An infinite doubly bridged ribbon of ZnI₂, with a cell of 7.5 bohr and model ions

The chain runs along x with period a = 7.5 bohr, and each cell holds Zn at (0, 0, 0) and I at ±(1/2, 3.6, 0), given as (x/a, y, z) with y and z in bohr. The atoms are clamped model ions, with Z = 2, r_c = 0.9 for Zn, and Z = 7, r_c = 1 for I. They repel as point charges, and attract an electron by −Z[erf(2r/r_c + 2) + erf(2r/r_c − 2)]/2r. Electrons, N = 16 per cell, move in all of three-dimensional space with kinetic energy p²/2 and repulsion 1/r (atomic units). Bound the ground-state energy per cell, e, in the limit of long periodic supercells.

Bounds are rounded outwards (lower ones down, upper ones up). Gaps and percentages come from the printed numbers.

From below. Replace the repulsion by erf(r/s)/r with s = 1.7, which is smaller and has a positive Fourier transform. Its energy then lies above its tangent at any reference charge (Onsager). Neutralize each ion by Gaussian clouds ∝ exp(−r²/w²), with the charges Zn 2 (w = 2.7); I 7 (w = 1.9). The electrons become independent, and a cloud of charge q adds q erf(r/√(w² + s²))/r to its ion's potential, which makes it short-ranged:

r | 0.5 | 1 | 2 | 3 | 5
Zn | 0.28 | −0.56 | −0.38 | −0.12 | −0.011
I | 2.0 | −0.55 | −0.93 | −0.22 | −0.0078

The constants per cell are −N/(s√π) = −5.310 for the electrons' self-energy, −17.929 for the clouds', and 0.540 from the leftover repulsions Σqq′ erfc(d/√(w² + w′² + s²))/d between sites at distance d. They come from these pairs, at unrounded d:

pair | d | number per cell | energy
Zn–I | 5.198 | 4 | 0.514
I–I | 7.200 | 1 | 0.009
Zn–Zn | 7.500 | 1 | 0.006
I–I | 7.500 | 2 | 0.011
others | – | – | 7×10⁻⁵

Neumann walls can only lower the levels, so cut space at a centred tube of cross-section 18 × 11. Outside it the potential exceeds −0.012, so nothing there lies below the Fermi level, −0.196. Each screened ion's potential is negative from the walls on, so adding its mirror images lowers the potential inside and makes it periodic. Those bands are certified with 4000 cosine and plane waves, where a Schur complement for the others costs 0.0063, and on 18 k-points, where concavity in k costs 0.0043. With both allowances they sum to at least −5.047, and the occupied ones, with all but the farthest waves' part of that complement, are:

band | parity | near k = 0 | sampled range | electrons | energy
1 | even in y, even in z | −0.576 | −0.576 to −0.562 | 2 | −1.139
2 | odd in y, even in z | −0.562 | −0.562 to −0.550 | 2 | −1.112
3 | even in y, even in z | −0.289 | −0.311 to −0.287 | 2 | −0.590
4 | odd in y, even in z | −0.213 | −0.267 to −0.213 | 2 | −0.474
5 | even in y, even in z | −0.211 | −0.256 to −0.211 | 2 | −0.484
6 | even in y, odd in z | −0.222 | −0.222 to −0.207 | 2 | −0.430
7 | odd in y, odd in z | −0.209 | −0.209 to −0.198 | 2 | −0.407
8 | odd in y, even in z | −0.196 | −0.208 to −0.196 | 2 | −0.406
The energies total −5.042. Concavity, the farthest waves and rounding take off another 0.005.

From above. Take Bloch orbitals that vanish on the walls (3511 waves, periodic parts frozen around each of 6 k-points). Confining the electric field to the tube can only raise its energy (Thomson), which bounds the electrostatics by an Ewald sum over mirror images, whose cores only repel. The freezing damps exchange at separation r by no more than a factor 1 − (r/24)², and what lies beyond is negative and dropped.

trial state | kinetic | ions and Hartree ≤ | exchange ≤ | e ≤ | time
unpolarized | 6.817 | −25.986 | −4.447 | −23.61 | 9 s

The lower bound depends on the clouds as follows, each with its own s. The sums list the three constants in the order above, and gaps are relative to the trial state's exchange energy.

clouds | s | constants + bands | e ≥ | gap to −23.61, over 4.447 | time
points (w = 0) | 2.6 | −3.472 − 22.134 + 0.052 − 5.141 | −30.70 | 159% | 7 s
Zn 2 (w = 2.7); I 7 (w = 1.9) | 1.7 | −5.310 − 17.929 + 0.540 − 5.047 | −27.75 | 93% | 6 s

At fixed clouds, s trades two losses, measured here in the best trial state: the dropped repulsion erfc(r/s)/r, mirror images included, and the energy of the density's fluctuations about its mean.

s | dropped repulsion | fluctuations | constants + bands | e ≥
0.77 | 0.406 | 7.63 | −11.723 − 20.360 + 0.332 − 1.043 | −32.80
1.2 | 0.980 | 3.81 | −7.523 − 19.352 + 0.404 − 2.205 | −28.68
1.7 | 1.93 | 2.04 | −5.310 − 17.929 + 0.540 − 5.047 | −27.75
2.1 | 2.85 | 1.35 | −4.299 − 16.731 + 0.701 − 7.855 | −28.19
2.5 | 3.87 | 0.947 | −3.611 − 15.559 + 0.917 − 10.840 | −29.10

The walls can also be moved in. The spreads are the electrons' uncertified rms y and z.

tube | potential outside ≥ | e ≥ (Neumann) | spread | e ≤ (Dirichlet) | spread
14 × 7 | −0.28 | −28.45 | some at the floor | −23.05 | 3.59, 1.26
16 × 9 | −0.060 | −27.81 | 3.70, 1.42 | −23.52 | 3.65, 1.37
18 × 11 | −0.012 | −27.75 | 3.67, 1.39 | −23.61 | 3.67, 1.42

So −27.75 ≤ e ≤ −23.61, a gap of 0.259 per electron. Per cell it is 93% of the trial exchange energy and 18% of the upper bound's size. Narrowing the tube to 14 × 7 costs 0.70 below and 0.56 above, and there the proved floor outside, which is not sharp, limits the Fermi level. At s = 1.7 the two losses make up 46.6% and 49.3% of the gap, and the band sum's allowances 0.3%, which leaves 3.8% for the rest.